Ground state of a quantum tree with eight Dirichlet ends

The wires are AB, BC, BD, BE, CF, EG, EH, FI, GJ, JK, KL, LM, CO, FO, GO, JO, KO, LO, MO, MO of length 1. On each, the Hamiltonian is −d²/dx². At an end marked O, ψ = 0. At the vertices A to M, ψ is continuous and its outgoing slopes add up to zero. Bound the lowest level λ₁.

Bounds are rounded outwards (lower ones down, upper ones up), and the tabulated energies are rounded up. Gaps come from the printed bounds.

The total length is 20, and cutting AB, BD, EH or FI would isolate a part from O, so rearrangement onto an interval with one free end gives λ₁ ≥ π²/1600 ≥ 0.00616.

The torsion function w solves −w″ = 1. Its vertex values, named after the vertices, obey Σ(own − neighbour's)/ℓ = Σℓ/2, summed over a vertex's wires, of lengths ℓ:

2A − 2B = 1
−A + 4B − C − D − E = 2
−2B + 6C − 2F = 3
−2B + 2D = 1
−2B + 6E − 2G − 2H = 3
−2C + 6F − 2I = 3
−2E + 6G − 2J = 3
−2E + 2H = 1
−2F + 2I = 1
−2G + 6J − 2K = 3
−2J + 6K − 2L = 3
−2K + 6L − 2M = 3
−2L + 6M = 3

So (A, B, C, D, E, F, G, H, I, J, K, L, M) = (141, 130, 74, 141, 120, 59, 66, 131, 70, 45, 36, 30, 21)/22.

wire | ℓ | w, with x from the first end | maximum | ∫w | ∫w²
AB | 1 | 141/22 − x²/2 | 141/22 at A | 206/33 | 38.99
BC | 1 | 65/11 − 45x/22 − x²/2 | 65/11 at B | 4.720 | 22.82
BD | 1 | 65/11 + x − x²/2 | 141/22 at D | 206/33 | 38.99
BE | 1 | 65/11 + x/22 − x²/2 | 5.910 at x = 1/22 | 5.765 | 33.26
CF | 1 | 37/11 − 2x/11 − x²/2 | 37/11 at C | 3.106 | 9.69
EG | 1 | 60/11 − 43x/22 − x²/2 | 60/11 at E | 4.311 | 19.08
EH | 1 | 60/11 + x − x²/2 | 131/22 at H | 191/33 | 33.52
FI | 1 | 59/22 + x − x²/2 | 35/11 at I | 3.015 | 9.11
GJ | 1 | 3 − 5x/11 − x²/2 | 3 at G | 86/33 | 6.87
JK | 1 | 45/22 + x/11 − x²/2 | 2.050 at x = 1/11 | 1.924 | 3.72
KL | 1 | 18/11 + 5x/22 − x²/2 | 1.662 at x = 5/22 | 19/12 | 2.51
LM | 1 | 15/11 + x/11 − x²/2 | 1.368 at x = 1/11 | 41/33 | 1.56
CO | 1 | 37/11 − 63x/22 − x²/2 | 37/11 at C | 1.765 | 4.06
FO | 1 | 59/22 − 24x/11 − x²/2 | 59/22 at F | 47/33 | 2.63
GO | 1 | 3 − 5x/2 − x²/2 | 3 at G | 19/12 | 3.26
JO | 1 | 45/22 − 17x/11 − x²/2 | 45/22 at J | 1.106 | 1.57
KO | 1 | 18/11 − 25x/22 − x²/2 | 18/11 at K | 0.902 | 1.04
LO | 1 | 15/11 − 19x/22 − x²/2 | 15/11 at L | 0.765 | 0.74
MO | 1 | 21/22 − 5x/11 − x²/2 | 21/22 at M | 0.561 | 0.39
MO | 1 | 21/22 − 5x/11 − x²/2 | 21/22 at M | 0.561 | 0.39

For a positive function, the least value of −w″/w is a lower bound (Barta), so λ₁ ≥ 1/max w ≥ 0.1560. As a trial state, w gives λ₁ ≤ ∫w/∫w² ≈ 55.21/234.2, at most 0.2358.

Grounding one more vertex (ψ = 0 there) gives a lowest level of at most λ₂. The new torsion function peaks at 3.956 for A, 2.303 for B, 4.450 for C, 3.956 for D, 3 for E, 5.557 for F, 111/22 for G, 4.542 for H, 6.014 for I, 6 for J, 201/32 for K, 6.368 for L and 6.398 for M. With B grounded it has A = 1/2, C = 1, D = 1/2, E = 420/233, F = 3/2, G = 374/233, H = 1073/466, I = 2, J = 705/466, K = 334/233, L = 300/233, M = 433/466 and peaks at H, so Barta gives λ₂ ≥ 0.434.

The energy of w is 55.21/234.2 ≈ 0.23574, and its variance is 20/234.2 − 0.23574² ≈ 0.02982. Temple's bound is 0.23574 − 0.02982/(0.434 − 0.23574), so λ₁ ≥ 0.0853, no better than Barta's 0.1560. Each further step solves −v″ = w and replaces w by v. The table gives its energy and variance, and Temple's bound both with λ₂ ≥ 0.434 and with λ₂ ≥ 0.682, which an exact count of levels proves.

step | upper | variance | lower, with 0.434 | with 0.682 | smaller gap/upper | time so far
1 | 0.2358 | 0.02982 | 0.0853 | 0.1689 | 28% | <1 ms
2 | 0.20897 | 0.00104 | 0.2043 | 0.2067 | 1.1% | 3 ms
3 | 0.207538 | 5.62×10⁻⁵ | 0.20728 | 0.20741 | 0.062% | 6 ms
4 | 0.2074582 | 3.15×10⁻⁶ | 0.2074442 | 0.2074515 | 0.0032% | 9 ms